Interstitial ordering on the honeycomb lattice, with a hard core, V₃, V₄ and V₅

The infinite honeycomb lattice consists of the integer points (x, y) with x − y not divisible by 3, with metric R² = x² + xy + y². Each site has an occupation n = 0 or 1, and H = Σ V nᵢnⱼ, counting each pair once, with couplings labelled by symmetry class. No two particles may form a pair of class 1 or 2. The particles model guest atoms in one gallery of prismatic sites, ignoring any lower symmetry of the host.

class | R² | example | pairs per site
1 | 1 | (1,0) to (0,1) | 3/2
2 | 3 | (2,0) to (0,1) | 3
3 | 4 | (−1,0) to (1,0) | 3/2
4 | 7 | (−2,0) to (0,1) | 3
5 | 9 | (−2,0) to (1,0) | 3

Bound the least energy per site E₀ at each filling θ from 0 to close packing, for (V₃, V₄, V₅) = (6, −1, −1), (5, −3, 2), (20, 2, 7), (8, 3, 1), (4, −1, 4), (6, 4, 1) and (5, 2, 3).

With spatial averages θ = ⟨n⟩ and P = ⟨nᵢnⱼ⟩, the energy per site is E = (3/2)V₃P₃ + 3V₄P₄ + 3V₅P₅. An inequality that holds in every state of a small cluster can be averaged over all the cluster's symmetry images. That makes it a linear constraint on these moments in any configuration, periodic or not. Below, a, b, c, … are the values on a cluster's sites, in order, and brackets give the classes of their pairs. Coexisting domains of two structures attain the chord between their points (θ, E). Kanamori's method proves a chord to be E₀ by writing E minus the chord as a sum of nonnegative terms.

For (6, −1, −1), E = 9P₃ − 3P₄ − 3P₅. A search of periodic cells suggests these structures, with moments (θ, P₃, P₄, P₅):
I: the empty lattice; (0, 0, 0, 0); E = 0
II: particles only at (0,1), with periods (3,0), (0,3) (6-site √3×√3 cell); (1/6, 0, 0, 1/6); E = −1/2
III: particles only where 4x − y ≡ 1, 11 mod 12 (8-site cell); (1/4, 1/6, 1/12, 1/12); E = 1

On the 4-site cluster a (1,0), b (0,1), c (3,1), d (0,2) [ab, ad, bd excluded; ac, cd in class 4; bc in 5], the integer N = a+b−c+d has ⟨N⟩ = 2θ and ⟨N²⟩ = 4θ − 4P₄ − 2P₅, so N(N−1) ≥ 0 gives L₁ = θ − 2P₄ − P₅ ≥ 0.
Chord I–II is exact, as E + 3θ = 3L₁ + 9P₃ + 3P₄ ≥ 0.
On the straight row a (−1,0), b (1,0), c (2,0) [bc excluded; ab in 3; ac in 5], (b+c−a)(b+c−a−1) ≥ 0 gives L₂ = θ − P₃ − P₅ ≥ 0.
On the regular hexagon a (1,0), b (2,0), c (0,1), d (2,1), e (0,2), f (1,2) [ab, ac, ad, ae, bc, bd, bf, ce, cf, de, df, ef excluded; af, be, cd in 3], N = a+b+c+d+e+f has ⟨N⟩ = 6θ and ⟨N²⟩ = 6θ + 6P₃, so (N−1)(N−2) ≥ 0 gives L₃ = 1 − 6θ + 3P₃ ≥ 0.
Chord II–III is exact, as E − (18θ − 7/2) = (3/2)L₁ + (3/2)L₂ + (7/2)L₃ ≥ 0.
On the centred triangle a (1,−1), b (1,0), c (2,0), d (0,1) [all pairs excluded], only one particle fits, so L₄ = 1 − 4θ ≥ 0.
Also 1/4 − θ = (1/4)L₄, so III is close-packed.

So at chemical potential μ the ground state has θ = 1/6 for −3 < μ < 18. A linear program at fixed θ also bounds E₀, starting from the range that the one-site moment leaves each term alone (Fréchet's inequalities). The table gives its bound at the θ of II and III as larger clusters are admitted, and the worst gap there, relative to |E| = 1 of III.

θ | 1/6 | 1/4 | gap
each term alone (Fréchet) | −1 | −3/2 | 250%
plus L on ≤ 3 sites | −1 | −3/2 | 250%
plus L on ≤ 4 sites | −1/2 | −3/4 | 175%
plus L on ≤ 6 sites | −1/2 | 1 | 0

For (5, −3, 2), E = (15/2)P₃ − 9P₄ + 6P₅. The candidates are:
I: θ = 0, E = 0
IV: particles only where 4x − y ≡ 1, 8 mod 18 (12-site cell); (1/6, 0, 1/12, 0); E = −3/4
III: θ = 1/4, E = 1

Chord I–IV is exact, as E + (9/2)θ = (9/2)L₁ + (15/2)P₃ + (21/2)P₅ ≥ 0.
On a (1,−1), b (−1,0), c (2,0), d (0,2) [ab, ac excluded; cd in 3; ad, bd in 4; bc in 5], N = a+b+c−d has ⟨N⟩ = 2θ and ⟨N²⟩ = 4θ − 2P₃ − 4P₄ + 2P₅, so N(N−1) ≥ 0 gives L₅ = θ − P₃ − 2P₄ + P₅ ≥ 0.
On a (1,0), b (2,0), c (−1,1), d (0,1), e (2,1), f (0,2), g (1,2) [ab, ac, ad, ae, af, bd, be, bg, cd, cf, df, dg, ef, eg, fg excluded; ag, bf, de in 3; bc, cg in 4; ce in 5], N = a+b+c+d+e+f+g has ⟨N⟩ = 7θ and ⟨N²⟩ = 7θ + 6P₃ + 4P₄ + 2P₅, so (N−1)(N−2) ≥ 0 gives L₆ = 1 − 7θ + 3P₃ + 2P₄ + P₅ ≥ 0.
Chord IV–III is exact, as E − (21θ − 17/4) = (7/2)L₃ + (21/4)L₅ + (3/4)L₆ ≥ 0.
So θ = 1/6 for −9/2 < μ < 21. At θ = 1/4 the linear program's bound, with Fréchet's inequalities always kept, drops from 1 to 1/8 without L₅ and 7/8 without L₆. No other single L matters there.

For (20, 2, 7), E = 30P₃ + 6P₄ + 21P₅. The candidates are:
I: θ = 0, E = 0
V: particles only at (0,1), with periods (2,2), (−2,4) (8-site 2×2 cell); (1/8, 0, 0, 0); E = 0
IV: θ = 1/6, E = 1/2
III: θ = 1/4, E = 29/4

Chord I–V is exact, as E = 30P₃ + 6P₄ + 21P₅ ≥ 0.
On a (0,−1), b (1,−1), c (−1,0), d (1,0), e (2,0), f (−1,1), g (0,1), k (0,2) [ab, ac, ad, af, bc, bd, be, bg, cf, cg, de, df, dg, dk, eg, fg, fk, gk excluded; ag, bf, cd, ek in 3; ae, bk, ck, ef in 4; ak, ce in 5], N = a+b+c+d+e+f+g+k has ⟨N⟩ = 8θ and ⟨N²⟩ = 8θ + 8P₃ + 8P₄ + 4P₅, so (N−1)(N−2) ≥ 0 gives L₇ = 1 − 8θ + 4P₃ + 4P₄ + 2P₅ ≥ 0.
Chord V–IV is exact, as E − (12θ − 3/2) = (3/2)L₇ + 24P₃ + 18P₅ ≥ 0.
Chord IV–III is exact, as E − (81θ − 13) = L₁ + 9L₅ + 13L₆ ≥ 0.
So θ = 1/8 for 0 < μ < 12 and θ = 1/6 for 12 < μ < 81. At θ = 1/4 the linear program's bound drops from 29/4 to 23/4 without L₅ and 25/4 without L₆. No other single L matters there.

For (8, 3, 1), E = 12P₃ + 9P₄ + 3P₅. The candidates are:
I: θ = 0, E = 0
V: θ = 1/8, E = 0
II: θ = 1/6, E = 1/2
III: θ = 1/4, E = 3

Chord I–V is exact, as E = 12P₃ + 9P₄ + 3P₅ ≥ 0.
Chord V–II is exact, as E − (12θ − 3/2) = (3/2)L₇ + 6P₃ + 3P₄ ≥ 0.
Chord II–III is exact, as E − (30θ − 9/2) = (3/2)L₂ + (9/2)L₆ ≥ 0.
So θ = 1/8 for 0 < μ < 12 and θ = 1/6 for 12 < μ < 30. At θ = 1/4 the linear program's bound drops from 3 to 11/4 without L₂ and 21/8 without L₆. No other single L matters there.

For (4, −1, 4), E = 6P₃ − 3P₄ + 12P₅. The candidates are:
I: θ = 0, E = 0
IV: θ = 1/6, E = −1/4
VI: particles only at (0,1), (2,1), with periods (2,2), (−2,4) (8-site 2×2 cell); (1/4, 1/4, 0, 0); E = 3/2

Chord I–IV is exact, as E + (3/2)θ = (3/2)L₁ + 6P₃ + (27/2)P₅ ≥ 0.
Chord IV–VI is exact, as E − (21θ − 15/4) = (21/4)L₅ + (15/4)L₆ + 3P₅ ≥ 0.
So θ = 1/6 for −3/2 < μ < 21. At θ = 1/4 the linear program's bound drops from 3/2 to 5/8 without L₅ and 21/16 without L₆. No other single L matters there.

For (6, 4, 1), E = 9P₃ + 12P₄ + 3P₅. The candidates are:
I: θ = 0, E = 0
V: θ = 1/8, E = 0
II: θ = 1/6, E = 1/2
VI: θ = 1/4, E = 9/4

Chord I–V is exact, as E = 9P₃ + 12P₄ + 3P₅ ≥ 0.
Chord V–II is exact, as E − (12θ − 3/2) = (3/2)L₇ + 3P₃ + 6P₄ ≥ 0.
Chord II–VI is exact, as E − (21θ − 3) = 3L₆ + 6P₄ ≥ 0.
So θ = 1/8 for 0 < μ < 12 and θ = 1/6 for 12 < μ < 21.

For (5, 2, 3), E = (15/2)P₃ + 6P₄ + 9P₅. The candidates are:
I: θ = 0, E = 0
V: θ = 1/8, E = 0
IV: θ = 1/6, E = 1/2
VI: θ = 1/4, E = 15/8

Chord I–V is exact, as E = (15/2)P₃ + 6P₄ + 9P₅ ≥ 0.
Chord V–IV is exact, as E − (12θ − 3/2) = (3/2)L₇ + (3/2)P₃ + 6P₅ ≥ 0.
Chord IV–VI is exact, as E − ((33/2)θ − 9/4) = (3/2)L₆ + (3/4)L₇ + 6P₅ ≥ 0.
So θ = 1/8 for 0 < μ < 12 and θ = 1/6 for 12 < μ < 33/2.

The searches whose results were kept took 0.03 s, with candidate clusters and inequalities already listed.